The equation of state of the Kondo–Hubbard model on a chain with triangles and three sites per cell

Spin-½ electrons move on an infinite one-dimensional lattice with sites A, B and C in each cell. Each site i also has a localized spin ½, labelled i′. Each cell's bonds, with the far end's cell offset in brackets, are of four types:
  α: A–C, A–C(1)
  β: B–C
  γ: A–A(1)
  δ: C–C(1)
Coordination numbers are 4 for A, 1 for B, and 5 for C.

  H = −Σ_bonds t T_ij + Σ_sites [U d_i + J_K S_i·S_i′],

with T_ij = Σ_σ (c†_iσ c_jσ + h.c.), n_i = n_i↑ + n_i↓, d_i = n_i↑ n_i↓ and S_i the spin at i. Here t = 1, U = 5 and J_K = 1. Let e(n) be the ground-state energy per site at n electrons per site. What do bounds on it prove about the chemical potential, the charge gap at n = 1/3 and phase separation?

Bounds are rounded outwards (lower ones down, upper ones up), the lines' intercepts down and trial values Φ up. Percentages come from the printed numbers.

Lower bounds come from Anderson's argument. In a symmetry-averaged state equivalent terms have equal means, so one cell of H − μ Σ n_i has the same mean as any cluster operator h with the same total coefficient for each type of term. That mean is at least the lowest level of h over all particle numbers, or the sum of these if several clusters share h. The coefficients are optimized on the sites A0 C0 A1 C1 (I) and A0 A1 B1 C1 (II), and then on A0 C0 A1 B1 C1, there with T_ij and S_i·S_j allowed on further pairs, in 3 s a point. Sites are named by position, so B1 is site B of cell 1. Upper bounds are from matrix-product states of bond dimension up to 56. The gap between the two is given relative to the energy that the upper bound gains over uncorrelated sites, filled at random so as to minimize just the on-site terms.

At n = 1/3, with sites numbered from 1 as listed, the coefficients on four sites, at μ = −2.96, round to
  h on I = −0.6 T_12 − 0.61 T_14 − 0.62 T_34 − 0.9 T_13 − T_24 + 0.6 S_1·S_1′ + 0.34 S_3·S_3′ + 0.37 S_2·S_2′ + 0.57 S_4·S_4′ + 2.82 d_1 + 1.64 d_3 + 1.92 d_2 + 3.05 d_4 + 1.62 n_1 + 1.14 n_3 + 1.05 n_2 + 1.43 n_4.
  h on II = −0.17(T_14 + T_24)/2 − T_34 − 0.1 T_12 + 0.06(S_1·S_1′ + S_2·S_2′)/2 + S_3·S_3′ + 0.06 S_4·S_4′ + 0.54(d_1 + d_2)/2 + 5 d_3 + 0.03 d_4 + 0.2(n_1 + n_2)/2 + 2.96 n_3 + 0.48 n_4.
With 0, 1, 2, … electrons the lowest levels are about 0.00, −0.774, −0.776, 0.42, 2.42, 5.45, 9.07, 14.39, 19.91 on I; 0.00, −0.104, −0.104, 0.05, 0.36, 0.75, 1.23, 4.02, 12.85 on II. The proved minima give e ≥ [−0.7757 − 0.1043 − 2.96]/3 = −1.280.

The table's other lower bounds, including all those on 5 sites, come from separate certificates that are not shown. Unless stated otherwise, what follows uses the better lower bound in each row. Each certificate holds at every density, as a line of slope μ below e(n).
n | lower bound, 4 sites | lower bound, 5 sites | upper bound | uncorrelated sites | gap | the better bound's line
1/6 | −0.758 | −0.757 | −0.639 | −0.125 | 23% | −0.001 − 4.537n
1/3 | −1.280 | −1.265 | −0.997 | −0.250 | 36% | −0.27 − 2.987n
1/2 | −1.587 | −1.438 | −1.169 | −0.375 | 34% | −1.017 − 0.842n
2/3 | −1.657 | −1.563 | −1.279 | −0.500 | 36% | −1.461 − 0.153n
5/6 | −1.585 | −1.480 | −1.227 | −0.625 | 42% | −2.235 + 0.906n
1 | −1.386 | −1.269 | −1.046 | −0.750 | 75% | −3.61 + 2.341n
4/3 | 0.201 | 0.328 | 0.541 | 1.167 | 34% | −7.014 + 5.506n
5/3 | 2.348 | 2.368 | 2.540 | 3.083 | 32% | −9.962 + 7.398n
11/6 | 3.650 | 3.656 | 3.710 | 4.042 | 16% | −11.024 + 8.007n
Exactly, e(0) = 0 and e(2) = 5.

Since e is convex, its slopes on either side of n lie between those of any chords to a lower and a higher density. The best chords give:
  n = 1/6: μ ≥ (−0.757 − 0)/(1/6) ≥ −4.55 and μ ≤ (−0.997 + 0.757)/(1/6) ≤ −1.44
  n = 1/3: μ ≥ (−1.265 + 0.639)/(1/6) ≥ −3.76 and μ ≤ (−1.279 + 1.265)/(1/3) ≤ −0.04
  n = 1/2: μ ≥ (−1.438 + 0.639)/(1/3) ≥ −2.40 and μ ≤ (−1.227 + 1.438)/(1/3) ≤ 0.64
  n = 2/3: μ ≥ (−1.563 + 0.997)/(1/3) ≥ −1.70 and μ ≤ (−1.046 + 1.563)/(1/3) ≤ 1.56
  n = 5/6: μ ≥ (−1.480 + 1.169)/(1/3) ≥ −0.94 and μ ≤ (−1.046 + 1.480)/(1/6) ≤ 2.61
  n = 1: μ ≥ (−1.269 + 1.279)/(1/3) ≥ 0.03 and μ ≤ (0.541 + 1.269)/(1/3) ≤ 5.43
  n = 4/3: μ ≥ (0.328 + 1.046)/(1/3) ≥ 4.12 and μ ≤ (2.540 − 0.328)/(1/3) ≤ 6.64
  n = 5/3: μ ≥ (2.368 − 0.541)/(1/3) ≥ 5.48 and μ ≤ (5 − 2.368)/(1/3) ≤ 7.90
  n = 11/6: μ ≥ (3.656 − 2.540)/(1/6) ≥ 6.69 and μ ≤ (5 − 3.656)/(1/6) ≤ 8.07
The charge gap at n = 1/3, the jump of the slope, is at most −0.04 + 3.76 = 3.72. Chords cannot show that it is positive.

If two densities coexist, e is linear between them. That rules out these pairs, and any that enclose them:
  0 and 1/3: mixed with weights 1/2 and 1/2, they have energy at least −0.633, but e(1/6) ≤ −0.639;
  1/6 and 5/6: mixed with weights 3/4 and 1/4, they have energy at least −0.938, but e(1/3) ≤ −0.997;
  1/3 and 1: mixed with weights 1/2 and 1/2, they have energy at least −1.267, but e(2/3) ≤ −1.279;
  5/6 and 4/3: mixed with weights 2/3 and 1/3, they have energy at least −0.878, but e(1) ≤ −1.046;
  1 and 5/3: mixed with weights 1/2 and 1/2, they have energy at least 0.549, but e(4/3) ≤ 0.541;
  4/3 and 11/6: mixed with weights 1/3 and 2/3, they have energy at least 2.546, but e(5/3) ≤ 2.540.

At a given μ the density minimizes e − μn. A line a + sn and a trial value Φ of e − μn then require a + (s − μ)n ≤ Φ.
  At μ = −2 the state with n = 1/3 reaches −0.330, so n ≥ (−0.330 + 0.001)/(−4.537 + 2) ≥ 0.12 and n ≤ (−0.330 + 1.017)/(−0.842 + 2) ≤ 0.60.
  At μ = 0.5 the state with n = 5/6 reaches −1.643, so n ≥ (−1.643 + 1.017)/(−0.842 − 0.5) ≥ 0.46 and n ≤ (−1.643 + 3.610)/(2.341 − 0.5) ≤ 1.07.
  At μ = 3 the state with n = 1 reaches −4.046, so n ≥ (−4.046 + 2.235)/(0.906 − 3) ≥ 0.86 and n ≤ (−4.046 + 7.014)/(5.506 − 3) ≤ 1.19.
  At μ = 5.5 the state with n = 4/3 reaches −6.792, so n ≥ (−6.792 + 3.610)/(2.341 − 5.5) ≥ 1.00 and n ≤ (−6.792 + 9.962)/(7.398 − 5.5) ≤ 1.68.